Three different atoms in a one-dimensional trap

Atoms A, B and C of masses 2, 3 and 2 move on a continuous line, each in a harmonic trap with ħ = ω = 1. Pairs repel by gδ(x − x′), with g(AB) = 0.5, g(AC) = 3 and g(BC) = 5. E is the second level of odd parity of the internal motion, without the centre of mass's ½.

Bounds are rounded outwards (lower ones down, upper ones up). Gaps come from the printed numbers.

In mass-scaled coordinates this is a plane oscillator, where a pair of reduced mass μ makes a δ line of strength γ = g√μ: 0.5√(6/5) = 0.54772 for AB, 3√1 = 3.0000 for AC and 5√(6/5) = 5.4772 for BC. Each ordering fills a wedge of angle φ, with cos²φ = (6/5) × 1/2² = 3/10 (56.79°) for BAC, cos²φ = (6/5) × (6/5)/3² = 4/25 (66.42°) for ABC and cos²φ = 1 × (6/5)/2² = 3/10 (56.79°) for ACB. Free levels are 2, 2, 4, 4, 4, 4, 6, 6, …, and hard cores on all three pairs give 1 + 180°/56.79° in BAC, so 2 ≤ E ≤ 4.170.

In the free states with (1, 0) and (0, 1) quanta along and across AB, √π V = 0.54772 × [[1, 0], [0, 0]] + 3.0000 × [[3/10, 0.4583], [0.4583, 7/10]] + 5.4772 × [[4/25, −0.3666], [−0.3666, 21/25]] ≈ [[2.324, −0.633], [−0.633, 6.701]], with eigenvalues 2.234 and 6.791, so first order estimates 2 + 6.791/√π = 5.831, beyond even the hard-core value.

Weinstein weakens each line by letting it act on only n Hermite modes. With G their free resolvent, each negative eigenvalue of 1/γ + G(ε) is a level lifted above ε. Take ε = 3.3 and the mode x exp(−x²/2), which leaves 1.8 for the motion across. On one line G = Γ(−0.65)/2Γ(−0.15) = 0.2641. Between lines whose directions differ by θ, √π G = Σⱼ C(2j, j) 4⁻ʲ cos²ʲ⁻¹θ (cos²θ − 2j sin²θ)/(2j + 2 − ε):
AB and AC, θ = 56.79°: √(3/10) × [−1/1.3 − (11/20)/0.7 − (9/32)/2.7 − (351/3200)/4.7 − 0.0391/6.7 + …], so the whole series gives G = −0.5224
AB and BC, θ = 66.42°: √(4/25) × [−1/1.3 − (19/25)/0.7 − (24/125)/2.7 − (122/3125)/4.7 − 0.00735/6.7 + …], so G = −0.4368
AC and BC, θ = 180° − 56.79°: −√(3/10) × [−1/1.3 − (11/20)/0.7 − (9/32)/2.7 − (351/3200)/4.7 − 0.0391/6.7 + …], so G = 0.5224.
On AB, AC and BC, 1/γ + G = [[1.8257 + 0.2641, −0.5224, −0.4368], [−0.5224, 0.3333 + 0.2641, 0.5224], [−0.4368, 0.5224, 0.1826 + 0.2641]], with eigenvalues −0.0058, 0.713 and 2.43. Of two free levels under 3.3, one can stay, so E ≥ 3.3. At 3.35, [[2.139, −0.533, −0.450], [−0.533, 0.647, 0.533], [−0.450, 0.533, 0.496]] lifts zero of two, too few.

Rayleigh–Ritz with polynomials in each wedge's polar coordinates gives upper bounds. Gaps are relative to the shift from 2, about 1.43.
n | trial functions | lower | upper | gap | time
1 | 6 | 3.30 | 4.04 | 52% | 0.13 s
2 | 18 | 3.422 | 3.448 | 1.8% | 0.15 s
4 | 60 | 3.42924 | 3.42990 | 0.046% | 0.17 s
8 | 126 | 3.429806 | 3.429886 | 0.0056% | 0.24 s
16 | 270 | 3.429874 | 3.429886 | 0.00084% | 0.47 s
32 | 432 | 3.4298839 | 3.4298858 | 0.00013% | 1.1 s
So 3.4298839 ≤ E ≤ 3.4298858. Eight modes give 3.429 without AB (whose trial ⟨V⟩ is 0.001), 2.921 without AC (whose trial ⟨V⟩ is 0.286) and 2.852 without BC (whose trial ⟨V⟩ is 0.192).

The same methods enclose the other low levels of this symmetry.
level | free | bounds (lower at n = 8) | all cores hard
lowest | 2 | [2.630193, 2.630238] | 1 + 180°/66.42° ≈ 3.710 in ABC
third | 4 | [4.029386, 4.029388] | 1 + 180°/56.79° ≈ 4.170 in ACB
fourth | 4 | [4.57113, 4.57127] | 3 + 180°/66.42° ≈ 5.710 in ABC
fifth | 4 | [5.285260, 5.285267] | 3 + 180°/56.79° ≈ 6.170 in BAC
sixth | 4 | [5.34174, 5.34208] | 3 + 180°/56.79° ≈ 6.170 in ACB

Scaling all couplings:
g(AB), g(AC), g(BC) | lower at n = 16 | upper
0.05, 0.3, 0.5 | 2.3323865 | 2.3323869
0.25, 1.5, 2.5 | 3.0600493 | 3.0600562
1, 6, 10 | 3.702402 | 3.702414
5, 30, 50 | 4.0006215 | 4.0006285